Weighted cluster bounds for the infinite-U Hubbard model on the square lattice at n = 1/3

Spin-½ electrons move on an infinite two-dimensional lattice, and the operators c are projected so that no site is doubly occupied. The bond vectors, in the lattice basis, are (1,0), (0,1). Each site has four bonds.

  H = −Σ_bonds t T_ij,

with T_ij = Σ_σ (c†_iσ c_jσ + h.c.) and n_i = n_i↑ + n_i↓. Here t = 1. There are n = 1/3 electrons per site, and e is the ground-state energy per site. How well do clusters of 2 to 10 sites bound e from below?

Bounds are rounded outwards (lower ones down, upper ones up). Unless stated otherwise, gaps and percentages come from the printed numbers.

Single bonds. First write H as a sum of two-site operators h.
  2 per cell: h = −T_12. With N = 0 to 2 electrons the lowest levels are 0, −1 and 0.
A bond holds N = 2/3 on average, and the cheapest mixture has N = 0 and 1, with weights 1/3 and 2/3, so e ≥ 2 × [1/3 × (0) + 2/3 × (−1)] ≥ −1.3334.

Upper bounds come from trial states. Uncorrelated sites, filled at random, have energy 0. A Fermi sea with one fixed spin direction on each site (a net spin of 0.17 per site) gives e ≤ −0.7500. Separate strips holding 7/8 of the bonds, in matrix-product states of bond dimension 120, give e ≤ −0.7708. A gap is the distance from a lower bound to −0.7708, relative to the energy 0.7708 gained over the uncorrelated sites.

Anderson's clusters. Averaging a ground state over the lattice's symmetries keeps its energy and gives equivalent terms equal means. So if a cluster operator h has the same total coefficient, for each type of term, as one cell of H − μ Σ n_i, then e − (1/3)μ = ⟨h⟩, which is at least the lowest level λ of h over all sectors of particle number and Sᶻ. Each bound has its own best μ, and a cluster's means refer to a mixture of the lowest states of h with the right density. The table gives the lower bound on e when each total is shared equally, and when the shares are optimized. Sites are named by position, so 10 is the site at (1,0).
row | sites | shape | bonds | largest sector | equal weights | optimized | gap | seconds
(a) | 00 01 10 | path | 2 | 6 | −1.4143 | −1.3334 | 73% | <0.1
(b) | 00 01 10 11 | 4-ring | 4 | 12 | −1.1381 | −1.1381 | 48% | <0.1
(c) | 00 01 02 11 | star | 3 | 12 | −1.2143 | −1.1451 | 49% | <0.1
(d) | 00 01 02 10 11 | 4-ring, one dangling site | 5 | 30 | −1.1412 | −1.1063 | 44% | <0.1
(e) | 01 10 11 12 21 | star | 4 | 30 | −1.1499 | −1.0847 | 41% | <0.1
(f) | 00 01 02 10 11 12 | two 4-rings | 7 | 90 | −1.1214 | −1.0995 | 43% | <0.1
(g) | 01 02 10 11 12 21 | 4-ring, two dangling sites | 6 | 90 | −1.1725 | −1.0847 | 41% | 0.1
(h) | 00 01 02 10 11 12 21 | two 4-rings, one dangling site | 8 | 210 | −1.0724 | −1.0243 | 33% | 0.2
(i) | 00 01 02 10 11 12 20 21 | three 4-rings | 10 | 560 | −1.0299 | −0.9965 | 29% | 0.5
(j) | 01 02 10 11 12 13 21 22 | two 4-rings, two dangling sites | 9 | 560 | −1.0436 | −0.9806 | 27% | 0.3
(k) | 00 01 02 10 11 12 20 21 22 | four 4-rings | 12 | 1680 | −0.9814 | −0.9616 | 25% | 0.6
(l) | 01 02 03 10 11 12 13 21 22 | three 4-rings, one dangling site | 11 | 1680 | −1.0326 | −0.9741 | 26% | 2
(m) | 01 02 03 10 11 12 13 21 22 23 | four 4-rings, one dangling site | 13 | 4200 | −0.9911 | −0.9490 | 23% | 5
(n) | 01 02 10 11 12 13 20 21 22 31 | three 4-rings, two dangling sites | 12 | 4200 | −1.0216 | −0.9571 | 24% | 6
With equal weights (d), (e), (g), (l), (m) and (n) each lose to some smaller cluster. Optimized, (j) with 8 sites beats every equal-weight row. At equal size, optimized (e) beats (d), (g) beats (f) and (j) beats (i) despite having fewer bonds.

Number the sites as listed, from 1. Row (c) has bonds 12 23 24. Its optimized weights, at μ = −1.53, round to
  h = −2(T_12 + T_23 + T_24)/3 + 0.51(n_1 + n_3 + n_4)/3 + 1.02 n_2.
With 0, 1, 2, … electrons the lowest levels are about 0.00, −0.635, −0.634, −0.30, 1.53. The proved minimum gives e ≥ −0.6355 − 1.53 × 1/3 = −1.1455. A separate certificate, not shown, has less rounded coefficients, and its own minimum over all particle numbers gives −1.1451.

Row (d) has bonds 12 14 23 25 45. Its optimized weights, at μ = −2.11, round to
  h = −1.06(T_12 + T_25)/2 − 0.57(T_14 + T_45)/2 − 0.37 T_23 + 0.82(n_1 + n_5)/2 + 0.78 n_2 + 0.19 n_3 + 0.32 n_4.
The levels are about 0.00, −0.404, −0.402, −0.10, 0.62, 2.11. The proved minimum gives e ≥ −0.4038 − 2.11 × 1/3 ≥ −1.1072. A separate certificate with less rounded coefficients gives −1.1063.

Row (e) has bonds 13 23 34 35. Its optimized weights, at μ = −1.86, round to
  h = −2(T_13 + T_23 + T_34 + T_35)/4 + 0.84(n_1 + n_2 + n_4 + n_5)/4 + 1.02 n_3.
The levels are about 0.00, −0.464, −0.465, −0.15, 0.17, 1.86. The proved minimum gives e ≥ −0.4650 − 1.86 × 1/3 = −1.0850. A separate certificate with less rounded coefficients gives −1.0847.

Row (k) has bonds 12 14 23 25 36 45 47 56 58 69 78 89. In its certificate, at μ = −1.26, h is the sum over rows of the coefficient times the average of the operators.
operators | equal share | mean at equal shares (uncertified) | optimized coefficient, rounded
T_ij, total −2:
  T_12, T_14, T_23, T_36, T_47, T_69, T_78, T_89 | 2/3 | 0.51 | −0.91
  T_25, T_45, T_56, T_58 | 1/3 | 0.46 | −1.09
n_i, total 1.26:
  n_1, n_3, n_7, n_9 | 4/9 | 0.30 | 0.26
  n_2, n_4, n_6, n_8 | 4/9 | 0.37 | 0.6
  n_5 | 1/9 | 0.35 | 0.4
The levels are about 0.00, −0.36, −0.541, −0.542, −0.526, −0.42, −0.24, 0.06, 0.40, 1.26. The proved minimum gives e ≥ −0.5416 − 1.26 × 1/3 = −0.9616. Equal weights let ⟨n_2⟩ exceed ⟨n_1⟩ by 0.07, and the optimum brings both to about 0.33.

Reweighting (k) gains 0.0198, or 9.4% of its gap at equal weights. By the unrounded bounds of separate runs, reweighting only n_i gives 22% of that gain and only T_ij gives 17%.

Result: −0.9490 ≤ e ≤ −0.7708, a gap of 23%. The lower bound comes from row (m), by a separate certificate that is not shown. The best mean-field energy found, −0.7500, is too high by 0.0208 to 0.1990.